Ground-state bootstrap of an anharmonic well in a magnetic field

A spinless particle of unit mass and charge moves in ℝ², with ħ = 1, in a uniform field B = 0.5 across the plane. H = ½(p − A)² + V, with A = ½B(−y, x) and
  V = 0.5(x² + y²) + 0.1(x² + y²)² − 0.5x²y² + 0.1(x² + y²)³ − 0.5(x³ − 3xy²).
Bound the ground energy E₀ on both sides.

Bounds, including those on V and trial energies, are rounded outwards (lower ones down, upper ones up). Widths and growth factors come from the printed numbers, and keep two significant digits.

Expanded,
  H = 0.5p_x² + 0.5p_y² − 0.25xp_y + 0.25yp_x + 0.1x⁶ + 0.3x⁴y² + 0.3x²y⁴ + 0.1y⁶ + 0.1x⁴ − 0.3x²y² + 0.1y⁴ − 0.5x³ + 1.5xy² + 0.53125x² + 0.53125y².
Means are averaged over the symmetry y → −y with complex conjugation. The equations of motion are
  i[H, x] = p_x + 0.25y
  i[H, y] = p_y − 0.25x
  i[H, p_x] = 0.25p_y − 0.6x⁵ − 1.2x³y² − 0.6xy⁴ − 0.4x³ + 0.6xy² + 1.5x² − 1.5y² − 1.0625x
  i[H, p_y] = −0.25p_x − 0.6x⁴y − 1.2x²y³ − 0.6y⁵ + 0.6x²y − 0.4y³ − 3xy − 1.0625y
and stationarity gives
  O = y: ⟨p_y⟩ − 0.25⟨x⟩ = 0
  O = p_x: (20⟨p_y⟩ − 48⟨x⁵⟩ − 96⟨x³y²⟩ − 48⟨xy⁴⟩ − 32⟨x³⟩ + 48⟨xy²⟩ + 120⟨x²⟩ − 120⟨y²⟩ − 85⟨x⟩)/80 = 0
  O = xy: ⟨xp_y⟩ + ⟨yp_x⟩ − 0.25⟨x²⟩ + 0.25⟨y²⟩ = 0
  O = xp_x: (80⟨p_x²⟩ + 20⟨xp_y⟩ + 20⟨yp_x⟩ − 48⟨x⁶⟩ − 96⟨x⁴y²⟩ − 48⟨x²y⁴⟩ − 32⟨x⁴⟩ + 48⟨x²y²⟩ + 120⟨x³⟩ − 120⟨xy²⟩ − 85⟨x²⟩)/80 = 0
  O = yp_y: (80⟨p_y²⟩ − 20⟨xp_y⟩ − 20⟨yp_x⟩ − 48⟨x⁴y²⟩ − 96⟨x²y⁴⟩ − 48⟨y⁶⟩ + 48⟨x²y²⟩ − 32⟨y⁴⟩ − 240⟨xy²⟩ − 85⟨y²⟩)/80 = 0
No operator lowers the ground energy, so ⟨O†[H, O]⟩ ≥ 0:
  O = x − iy: −⟨xp_y⟩ + ⟨yp_x⟩ + 0.25⟨x²⟩ + 0.25⟨y²⟩ + 1 ≥ 0
  O = p_x + ip_y: (−20⟨p_x²⟩ − 20⟨p_y²⟩ + 48⟨x⁵p_y⟩ − 48⟨x⁴yp_x⟩ + 96⟨x³y²p_y⟩ − 96⟨x²y³p_x⟩ + 48⟨xy⁴p_y⟩ − 48⟨y⁵p_x⟩ + 32⟨x³p_y⟩ + 48⟨x²yp_x⟩ − 48⟨xy²p_y⟩ − 32⟨y³p_x⟩ − 120⟨x²p_y⟩ − 240⟨xyp_x⟩ + 120⟨y²p_y⟩ + 85⟨xp_y⟩ − 85⟨yp_x⟩ + 144⟨x⁴⟩ + 288⟨x²y²⟩ + 144⟨y⁴⟩ + 24⟨x²⟩ + 24⟨y²⟩ + 85)/80 ≥ 0
  O = p_x − ip_y: (20⟨p_x²⟩ + 20⟨p_y²⟩ − 48⟨x⁵p_y⟩ + 48⟨x⁴yp_x⟩ − 96⟨x³y²p_y⟩ + 96⟨x²y³p_x⟩ − 48⟨xy⁴p_y⟩ + 48⟨y⁵p_x⟩ − 32⟨x³p_y⟩ − 48⟨x²yp_x⟩ + 48⟨xy²p_y⟩ + 32⟨y³p_x⟩ + 120⟨x²p_y⟩ + 240⟨xyp_x⟩ − 120⟨y²p_y⟩ − 85⟨xp_y⟩ + 85⟨yp_x⟩ + 144⟨x⁴⟩ + 288⟨x²y²⟩ + 144⟨y⁴⟩ + 24⟨x²⟩ + 24⟨y²⟩ + 85)/80 ≥ 0
  O = p_x − ix: (−160⟨p_x²⟩ + 40⟨xp_y⟩ − 40⟨yp_x⟩ − 96⟨x⁶⟩ − 192⟨x⁴y²⟩ − 96⟨x²y⁴⟩ + 176⟨x⁴⟩ + 384⟨x²y²⟩ + 48⟨y⁴⟩ + 240⟨x³⟩ − 240⟨xy²⟩ − 74⟨x²⟩ − 48⟨y²⟩ − 240⟨x⟩ + 165)/160 ≥ 0
  O = p_y − iy: (−160⟨p_y²⟩ + 40⟨xp_y⟩ − 40⟨yp_x⟩ − 96⟨x⁴y²⟩ − 192⟨x²y⁴⟩ − 96⟨y⁶⟩ + 48⟨x⁴⟩ + 384⟨x²y²⟩ + 176⟨y⁴⟩ − 480⟨xy²⟩ − 48⟨x²⟩ − 74⟨y²⟩ + 240⟨x⟩ + 165)/160 ≥ 0
Products of x and p are Weyl-ordered.

The lowest Landau level and V ≥ −0.001, which a sum of squares proves, give E₀ ≥ 0.249.

By themselves, squares O†O with O above weight 3 add nothing, since their leading terms can't cancel. They count in the rows that impose both ⟨O†O⟩ ≥ 0 and ⟨O†[H, O]⟩ ≥ 0. The weights are 1 for x and y and 3 for each momentum. The table has the least and greatest ⟨H⟩ that the constraints allow, for all O up to a weight, from exactly checked semidefinite duals. The width between them is relative to E₀ − min V ≈ 1.25.

constraints | free moments | lower | upper | width | seconds
squares only | 27 | 1.185 | none | — | 0.02
both, weight 3 | 27 | 1.185 | 1.76 | 0.46 | 0.06
both, weight 4 | 48 | 1.240 | 1.284 | 0.035 | 0.2
both, weight 5 | 76 | 1.25350 | 1.2566 | 0.0025 | 0.8
both, weight 6 | 106 | 1.254272 | 1.25439 | 9.4×10⁻⁵ | 4
both, weight 7 | 148 | 1.25428657 | 1.25428681 | 1.9×10⁻⁷ | 15

A trial state with 46 oscillator states a mode gives E₀ ≤ 1.25428662. With constraints left out at weight 5, each bound's distance from the opposite end of the best interval, [1.25428657, 1.25428662], grows by the factor in brackets:

restriction | lower | upper
momenta appear in no product | 1.2479 (×8.1) | 1.63 (×160)
no O above weight 3 mixes variables | 1.237 (×22) | 1.40 (×63)
⟨O†[H, O]⟩ ≥ 0 only to weight 4, stationarity kept | 1.25333 (×1.2) | 1.266 (×5.1)
⟨O†O⟩ only to weight 4 | 1.243 (×14) | 1.280 (×11)

With ⟨H⟩ at most the trial state's energy, the constraints bound other means, beside uncertified values.

mean of | certified at weight 5 | an optimum with squares only
L = xp_y − yp_x | [0.0059, 0.0072] | 0.024
x² + y² | [0.6805, 0.6854] | 0.77
x | [−0.0147, −0.0100] | −0.029
x² − y² | [−0.0066, −0.0021] | −0.010
(x² + y²)² | [0.8634, 0.8727] | 1.07

The trial states (x + iy)ᵐ exp(−(x² + y²)/4v) have energies
  m = 0: 0.25/v + 1.0625v + 0.3v² + 4.8v³ ≤ 1.308 at v = 0.31
  m = 1: 0.5/v − 0.25 + 2.125v + 0.9v² + 19.2v³ ≤ 2.620 at v = 0.27
At B = 0, weight 5 and a trial state put the ground energy in [1.23279, 1.23367], so the diamagnetic shift is in [0.020616, 0.021497]. In other fields, at weight 5:

B | E₀ | ⟨xp_y − yp_x⟩
0.25 | [1.2380, 1.2412] | [0.0025, 0.0040]
0.75 | [1.2790, 1.2821] | [0.0087, 0.0107]
1 | [1.3143, 1.3173] | [0.0116, 0.0140]